Bounds on two electrons on six charges 3/2 (line, R = 1.5 bohr) carried over from other molecules

Two electrons move in the continuum around fixed point charges: X(1), X(2), X(3), X(4), X(5) and X(6) lie on a line in that order, with spacing R, where R = 1.5. In atomic units Ĥ = h₁ + h₂ + 1/r₁₂, with h = −∇²/2 − (3/2)/r_X(1) − (3/2)/r_X(2) − (3/2)/r_X(3) − (3/2)/r_X(4) − (3/2)/r_X(5) − (3/2)/r_X(6). Energies omit the Coulomb energy among the centres, 5·(9/4)/1.5 + 4·(9/4)/3 + 3·(9/4)/4.5 + 2·(9/4)/6 + (9/4)/7.5 = 13.05. The point group is D∞h, of whose rotations about the z axis only multiples of 45° are used to sort the states. How well do certified results for other charges and sizes bound the energy E of its lowest singlet and triplet, with no new integral?

Bounds are rounded outwards (lower ones down, upper ones up), with L/κ and its weighted sum rounded down and the cost of missing charge up. Percentages come from the printed numbers.

Let another molecule have the certified lower bound L, and fit on some of these centres when enlarged κ times. Scaling gives κT − ΣZ/r + 1/r₁₂ ≥ L/κ with its charges Z, where T is the kinetic energy. Averaging over equivalent placings shares those charges out. From a library of solved molecules of comparable charge and size, a linear program picks some, with weights w that use no more repulsion than Ĥ has (Σw ≤ 1), and leave a share t = 1 − Σwκ ≥ 0 of T. If charges totalling z are missing once w is rounded down, they and tT are bounded like a hydrogenic atom, which costs z²/t for singlets and 5z²/(8t) for triplets. Then E is at least Σ wL/κ less that cost. Each row names a molecule, its charges and the centres that it is put on, and κ is the first two centres' distance here over that in the molecule (rounded up if irrational).

singlets of diatomics | L | κ | Z at X(1) | Z at X(2) | Z at X(3) | L/κ | w
C₂¹⁰⁺ (6, 6) on X(1), X(2) | −44.857 | 1.5/1.25 = 1.2 | 3 | 3 | 0 | −37.381 | 0.402
C₂¹⁰⁺ (6, 6) on X(3), X(4) | −44.857 | 1.5/1.25 = 1.2 | 0 | 0 | 6 | −37.381 | 0.152
N₂¹²⁺ (7, 7) on X(1), X(3) | −57.682 | 3/1.5 = 2 | 3.5 | 0 | 3.5 | −28.841 | 0.083
N₂¹²⁺ (7, 7) on X(2), X(4) | −57.682 | 3/1.5 = 2 | 0 | 3.5 | 3.5 | −28.841 | 0.083
weighted sum |  | 0.9968 | 1.4965 | 1.4965 | 1.493 | −25.4967 | 0.72

With z = 2·0.0035 + 2·0.0035 + 2·0.007 and t = 0.0032, E ≥ −25.4967 − 0.2450 = −25.7417.

singlets of up to four centres | L | κ | Z at X(1) | Z at X(2) | Z at X(3) | L/κ | w
Li₃He⁹⁺ (3, 3, 2, 3) on X(1), X(2), X(4), X(5) | −18.365 | 1.5/1 = 1.5 | 1.5 | 3 | 1 | −12.244 | 1/3
LiHe₂H⁶⁺ (3, 1, 2, 2) on X(1), X(2), X(3), X(4) | −9.972 | 1.5/2 = 0.75 | 1.5 | 0.5 | 2 | −13.296 | 1/3
LiHe₂H⁶⁺ (3, 2, 1, 2) on X(1), X(2), X(3), X(4) | −10.540 | 1.5/2 = 0.75 | 1.5 | 1 | 1.5 | −14.054 | 1/3
weighted sum |  | 1 | 1.5 | 1.5 | 1.5 | −13.1980 | 1

No charge is missing, so E ≥ −13.1980.

singlets of up to six centres | L | κ | Z at X(1) | Z at X(2) | Z at X(3) | L/κ | w
H₆⁴⁺ (1, 1, 1, 1, 1, 1) on X(1), X(2), X(3), X(4), X(5), X(6) | −5.749 | 1.5/1.25 = 1.2 | 1 | 1 | 1 | −4.791 | 1/18
H₆⁴⁺ (1, 1, 1, 1, 1, 1) on X(1), X(2), X(3), X(4), X(5), X(6) | −4.114 | 1.5/2 = 0.75 | 1 | 1 | 1 | −5.486 | 4/9
He₆¹⁰⁺ (2, 2, 2, 2, 2, 2) on X(1), X(2), X(3), X(4), X(5), X(6) | −14.572 | 1.5/1.25 = 1.2 | 2 | 2 | 2 | −12.144 | 0.5
weighted sum |  | 1 | 1.5 | 1.5 | 1.5 | −8.7764 | 1

No charge is missing, so E ≥ −8.7764. From above, the library's best singlet trial function for this shape, that of He₆¹⁰⁺ (2, 2, 2, 2, 2, 2) on X(1), X(2), X(3), X(4), X(5), X(6), with κ = 1.2, has T ≤ 4.002, 1/r₁₂ ≤ 0.640 and Σ1/r ≥ 0.784 at X(1)/X(6), 1.611 at X(2)/X(5) and 2.407 at X(3)/X(4), so E ≤ 4.002/1.2² + (0.640 − 3·0.784 − 3·1.611 − 3·2.407)/1.2 ≤ −8.692.

triplets of diatomics | L | κ | Z at X(1) | Z at X(2) | Z at X(3) | L/κ | w
C₂¹⁰⁺ (6, 6) on X(1), X(2) | −44.837 | 1.5/1.25 = 1.2 | 3 | 3 | 0 | −37.365 | 0.402
C₂¹⁰⁺ (6, 6) on X(3), X(4) | −44.837 | 1.5/1.25 = 1.2 | 0 | 0 | 6 | −37.365 | 0.152
N₂¹²⁺ (7, 7) on X(1), X(3) | −57.681 | 3/1.5 = 2 | 3.5 | 0 | 3.5 | −28.841 | 0.083
N₂¹²⁺ (7, 7) on X(2), X(4) | −57.681 | 3/1.5 = 2 | 0 | 3.5 | 3.5 | −28.841 | 0.083
weighted sum |  | 0.9968 | 1.4965 | 1.4965 | 1.493 | −25.4879 | 0.72

With z = 2·0.0035 + 2·0.0035 + 2·0.007 and t = 0.0032, E ≥ −25.4879 − 0.1532 = −25.6411.

triplets of up to four centres | L | κ | Z at X(1) | Z at X(2) | Z at X(3) | L/κ | w
Li₃He⁹⁺ (3, 3, 2, 3) on X(1), X(2), X(4), X(5) | −18.131 | 1.5/1 = 1.5 | 1.5 | 3 | 1 | −12.088 | 1/3
LiHe₂H⁶⁺ (3, 1, 2, 2) on X(1), X(2), X(3), X(4) | −9.888 | 1.5/2 = 0.75 | 1.5 | 0.5 | 2 | −13.184 | 1/3
LiHe₂H⁶⁺ (3, 2, 1, 2) on X(1), X(2), X(3), X(4) | −10.073 | 1.5/2 = 0.75 | 1.5 | 1 | 1.5 | −13.431 | 1/3
weighted sum |  | 1 | 1.5 | 1.5 | 1.5 | −12.9010 | 1

No charge is missing, so E ≥ −12.9010.

triplets of up to six centres | L | κ | Z at X(1) | Z at X(2) | Z at X(3) | L/κ | w
H₆⁴⁺ (1, 1, 1, 1, 1, 1) on X(1), X(2), X(3), X(4), X(5), X(6) | −5.613 | 1.5/1.25 = 1.2 | 1 | 1 | 1 | −4.678 | 1/18
H₆⁴⁺ (1, 1, 1, 1, 1, 1) on X(1), X(2), X(3), X(4), X(5), X(6) | −4.082 | 1.5/2 = 0.75 | 1 | 1 | 1 | −5.443 | 4/9
He₆¹⁰⁺ (2, 2, 2, 2, 2, 2) on X(1), X(2), X(3), X(4), X(5), X(6) | −14.403 | 1.5/1.25 = 1.2 | 2 | 2 | 2 | −12.003 | 0.5
weighted sum |  | 1 | 1.5 | 1.5 | 1.5 | −8.6805 | 1

No charge is missing, so E ≥ −8.6805. From above, the library's best triplet trial function for this shape, that of He₆¹⁰⁺ (2, 2, 2, 2, 2, 2) on X(1), X(2), X(3), X(4), X(5), X(6), with κ = 1.2, has T ≤ 4.336, 1/r₁₂ ≤ 0.444 and Σ1/r ≥ 0.856 at X(1)/X(6), 1.805 at X(2)/X(5) and 2.133 at X(3)/X(4), so E ≤ 4.336/1.2² + (0.444 − 3·0.856 − 3·1.805 − 3·2.133)/1.2 ≤ −8.603.

Solving this system directly shows the losses. In brackets is each bound's distance from the direct upper bound, relative to the ionization energy (the ion's ground energy, from a separate trial function, less this level's upper bound: −4.672 + 8.722 = 4.050 for ¹Σg⁺, −4.672 + 8.631 = 3.959 for ³Σu⁺):

spin | direct enclosure | direct, without electron repulsion | carried lower bounds | carried upper bound
singlet | [−8.722967, −8.722649] | −9.354 (16%) | −25.7417 (420%), −13.1980 (111%), −8.7764 (1.3%) | −8.692 (0.76%)
triplet | [−8.631645, −8.631464] | −9.021 (9.8%) | −25.6411 (430%), −12.9010 (108%), −8.6805 (1.2%) | −8.603 (0.72%)

The carried bounds alone put the triplet at least 0.0115 above the singlet.